Ground state of 8 particles with the Coulomb repulsion 1/r on a sphere under gravity

8 identical classical particles lie on the sphere ρ² + z² = 1, each with the energy U = 5(1 + z) (ρ is the distance from the z axis). Each of the 28 pairs adds v = 1/r, with r the straight-line distance. Enclose the lowest energy E₀ over all configurations.

Bounds, including the cost of any other n, are rounded outwards (lower ones down, upper ones up). Gaps come from the printed bounds.

The tangent in r² at r = 1.51 gives v ≥ 0.99337 − 0.14523r² (rounded outwards). All points lie in a ball of squared radius 1, so Σ_pairs r² ≤ 64, while U ≥ 0, and E₀ ≥ 18.5.

The best of 600 numerical descents (point group C2v), with its particles grouped by place on the meridian, and with distances and energies from the unrounded positions:
particles | ρ | z | azimuths φ (°) | nearest r | ΣU | Σv within
4 | 0.837 | −0.548 | 0 65 180 245 | 0.722 | 9.04320 | 4.83325
2 | 0.728 | −0.686 | 123 303 | 0.77 | 3.13963 | 0.68722
2 | 0.311 | −0.951 | 33 213 | 0.621 | 0.49485 | 1.60938
Pairs between rows add 8.09490 (1 with 2), 8.92878 (1 with 3), 4.79524 (2 with 3). The total, verified and rounded up, gives E₀ ≤ 41.6265.

Let K(x, x′) = Σ_m K_m(s, s′) cos m(φ − φ′), s being the place on the meridian. If each K_m is a positive semidefinite form in a few functions of s, then Σ_ij K, with i = j included, is a sum of squares. Subtracting it and sharing the one-body terms among the pairs gives E₀ ≥ 28 min [v − 2K(x, x′) + W(x) + W(x′)] with W = [U − K(x, x)]/7. With functions adapted to the trial configuration above, a semidefinite program picks K at sampled positions, and the minimum is then bounded rigorously on small cells that cover all positions. Its dual, the relaxed optimum, is a pair distribution that no configuration need have. The table gives its (uncertified) particle count and mean z in zones cut midway between the rows above, omitting zones with under 0.01 and merging neighbours whose means nearly coincide. Gaps are relative to 8a|v′(a)| = 11.1, with a = 0.722 the median nearest distance.
functions for m = 0, 1, … | relaxed optimum | lower bound | gap | seconds
4 1 | 0.02 at −0.28, 7.97 at −0.72, 0.01 at −0.92 | 37.88 | 34% | 5.8
5 2 1 | 2.51 at −0.46, 1.93 at −0.7, 3.56 at −0.88 | 40.19 | 13% | 5.3
6 4 3 2 | 6.68 at −0.63, 1.32 at −0.98 | 41.358 | 2.4% | 8.1
8 6 5 4 2 2 | 4.43 at −0.56, 1.54 at −0.7, 2.03 at −0.95 | 41.6123 | 0.13% | 9.8
11 9 8 6 5 4 3 2 1 | 3.99 at −0.55, 2.01 at −0.69, 2 at −0.95 | 41.6172 | 0.084% | 8.6

A harmonic costs nothing on a thin ring where its own sum vanishes. On the trial's largest row, the unrounded angles give Σ_ij cos m(φ − φ′) = 0, 2.82, 0, 6.71, 0, 14.85, 0, 0.42 for m = 1 to 8. Most of the best kernel's gap of 0.0093 is lost in passing from sampled positions to whole cells.

The number n of particles with z > cos(13π/16) ≈ −0.831 is 6 in the trial and 6 in the best kernel's relaxed optimum. Once n is fixed, pairs with two, one or no particles there can have separate minima. For n = 6 a new kernel gives 15 × 1.4865701 + 12 × 1.4864805 + 1 × 1.4869597 ≥ 41.6232. One more kernel is made for n = 0 to 5 together and one for n = 7 to 8 together (34 s in all), and each n takes the best bound from any kernel, the earlier ones included:
n | E, at least
0 to 3 | 41.8492
4 | 41.7550
5 | 41.6708
6 | 41.6232
7 | 41.6903
8 | 41.8162
Every ground state thus has n = 6, and any other n costs at least 0.044 more. In all, 41.6232 ≤ E₀ ≤ 41.6265, a gap of 0.030% against the tangent's 208%.